Entropy of ternary arrays with restricted plaquette sums

Each site of the infinite square lattice holds 0, 1 or 2, and every 2×2 block must sum to 1, 4 or 6. All such arrays have weight 1. Bound κ = lim Z^(1/N), where Z sums these weights on a rectangle of N sites with free boundaries. The entropy per site is ln κ.

Bounds are rounded outwards (lower ones down, upper ones up), and the gaps between them come from the printed numbers.

Let λₙ and μₙ be the growth factors of Z per row on an open strip and on a cylinder, with rows of n sites. Building Z column by column instead uses a matrix S that is symmetric, because the weights are mirror symmetric. Rayleigh's principle for S, with half of a strip as trial vector, gives κ^(n−m) ≥ λₙ/λₘ for odd m < n, and tr Sⁿ gives κⁿ ≤ μₙ for even n (Calkin–Wilf).

Each growth factor is the top eigenvalue of a transfer matrix T. Rows equivalent under spatial symmetry form one class, as do those joined by a slash, which continue alike. Entry (i, j) sums the weights of all rows of class j that can follow one of class i. Rows that are forbidden, or that nothing can follow, are left out.

Strip of 1, on 0, 1, 2: T = [1 1 1; 1 1 1; 1 1 1], so λ₁ = 3.
Strip of 2, on 00, 01, 02/11, 12, 22: T = [0 2 0 0 1; 1 0 0 2 0; 0 0 3 0 1; 0 2 0 2 0; 1 0 3 0 0] maps (2, 1, 7, 1, 6) to (8, 4, 27, 4, 23), so 23/6 ≤ λ₂ ≤ 4. Numerically, λ₂ ≈ 3.8600. Closing it changes nothing, so μ₂ = λ₂.
Strip of 3, on 000, 001, 002, 010/101, 011/102, 012, 020/111/202, 021/112, 022, 121/212, 122, 222: T = [0 0 0 2 0 0 0 0 0 0 0 1; 0 1 0 0 0 1 0 0 0 0 1 0; 0 0 0 0 2 0 0 0 1 0 0 1; 1 0 0 0 0 0 0 0 0 2 0 0; 0 0 1 0 0 0 0 2 0 0 1 0; 0 1 0 0 0 1 0 0 0 2 0 0; 0 0 0 0 0 0 3 0 2 0 0 1; 0 0 0 0 2 0 0 2 0 0 1 0; 0 0 1 0 0 0 3 0 1 0 0 0; 0 0 0 2 0 2 0 0 0 2 0 0; 0 1 0 0 2 0 0 2 0 0 0 0; 1 0 2 0 0 0 3 0 0 0 0 0], so λ₃ ≈ 5.2775.
Cylinder of 3, on 000, 001, 002, 011, 012, 022, 111, 112, 122, 222: T = [0 0 0 0 0 0 0 0 0 1; 0 0 0 0 0 0 0 0 1 0; 0 0 0 0 0 1 0 0 0 1; 0 0 0 0 0 0 0 1 1 0; 0 0 0 0 1 0 0 1 1 0; 0 0 1 0 0 2 1 0 0 0; 0 0 0 0 0 3 1 0 0 1; 0 0 0 1 2 0 0 1 1 0; 0 1 0 1 2 0 0 1 0 0; 1 0 3 0 0 0 1 0 0 0] has the characteristic factor x⁵ − 3x⁴ − 7x³ + 15x² − 1, so μ₃ ≈ 3.8086.
Cylinder of 4, on 0000, 0001, 0002, 0011, 0012, 0022, 0101, 0102/0111, 0112, 0121, 0122, 0202/1111, 0212/1112, 0222, 1122, 1212, 1222, 2222: T = [0 0 0 0 0 0 2 0 0 0 0 0 0 0 0 0 0 1; 0 1 0 0 0 0 0 0 0 1 0 0 0 0 0 0 1 0; 0 0 0 0 0 0 0 2 0 0 0 0 0 1 0 0 0 1; 0 0 0 0 2 0 0 0 0 0 0 0 0 0 1 0 0 0; 0 0 0 1 0 0 0 0 0 0 1 0 0 0 0 0 1 0; 0 0 0 0 0 1 0 0 0 0 0 0 0 2 0 0 0 0; 1 0 0 0 0 0 0 0 0 0 0 0 0 0 0 2 0 0; 0 0 1 0 0 0 0 0 0 0 0 0 2 0 0 0 1 0; 0 0 0 0 0 0 0 0 2 0 0 0 0 0 2 0 0 0; 0 1 0 0 0 0 0 0 0 1 0 0 0 0 0 2 0 0; 0 0 0 0 1 0 0 0 0 0 1 0 2 0 0 0 0 0; 0 0 0 0 0 0 0 0 0 0 0 3 0 4 0 0 0 1; 0 0 0 0 0 0 0 2 0 0 2 0 2 0 0 0 1 0; 0 0 1 0 0 2 0 0 0 0 0 3 0 1 0 0 0 0; 0 0 0 1 0 0 0 0 4 0 0 0 0 0 1 0 0 0; 0 0 0 0 0 0 2 0 0 4 0 0 0 0 0 2 0 0; 0 1 0 0 2 0 0 2 0 0 0 0 2 0 0 0 0 0; 1 0 4 0 0 0 0 0 0 0 0 3 0 0 0 0 0 0], so μ₄ ≈ 6.3943.

Each eigenvalue lies between a Rayleigh quotient and the largest ratio (Tv)ᵢ/vᵢ of a positive vector (Collatz–Wielandt), and what follows uses those enclosures unrounded, or the exact values. The table takes the best m, and gives the least gap so far in ln κ over the entropy, Δ ≈ 0.39 per site.
n | m | κ ≥ | κ ≤ | gap/Δ | time
2 | 1 | 1.2866 | 1.9647 | 109% | <0.01 s
3 | 1 | 1.3263 | – | 101% | <0.01 s
4 | 3 | 1.3778 | 1.5902 | 37% | <0.01 s
5 | 3 | 1.3959 | – | 33% | <0.01 s
6 | 5 | 1.4246 | 1.5144 | 16% | 0.02 s
7 | 5 | 1.4343 | – | 14% | 0.01 s
8 | 7 | 1.4506 | 1.4911 | 7.1% | 0.1 s
9 | 7 | 1.4556 | – | 6.2% | 0.1 s
10 | 9 | 1.4642 | 1.4829 | 3.3% | 1 s
11 | 9 | 1.4667 | – | 2.8% | 1 s
12 | 11 | 1.4711 | 1.4798 | 1.5% | 20 s

The trial vector may also weight the states 0, 1, 2 along each side of the strip: (2, 0, 3) lifts √(λ₃/λ₁) from 1.3263 to 1.4547, and (1, 0, 1) lifts √(λ₅/λ₃) from 1.3959 to 1.4731.

Altogether 1.4731 ≤ κ ≤ 1.4798, so 0.3873 ≤ ln κ ≤ 0.3920. With activities exp(∓0.2) for state 2, μ₁₂ gives κ ≤ 1.3123 and κ ≤ 1.6740. By convexity, with κ ≥ 1.4731, its share ρ of the sites obeys 0.577 ≤ ρ ≤ 0.640.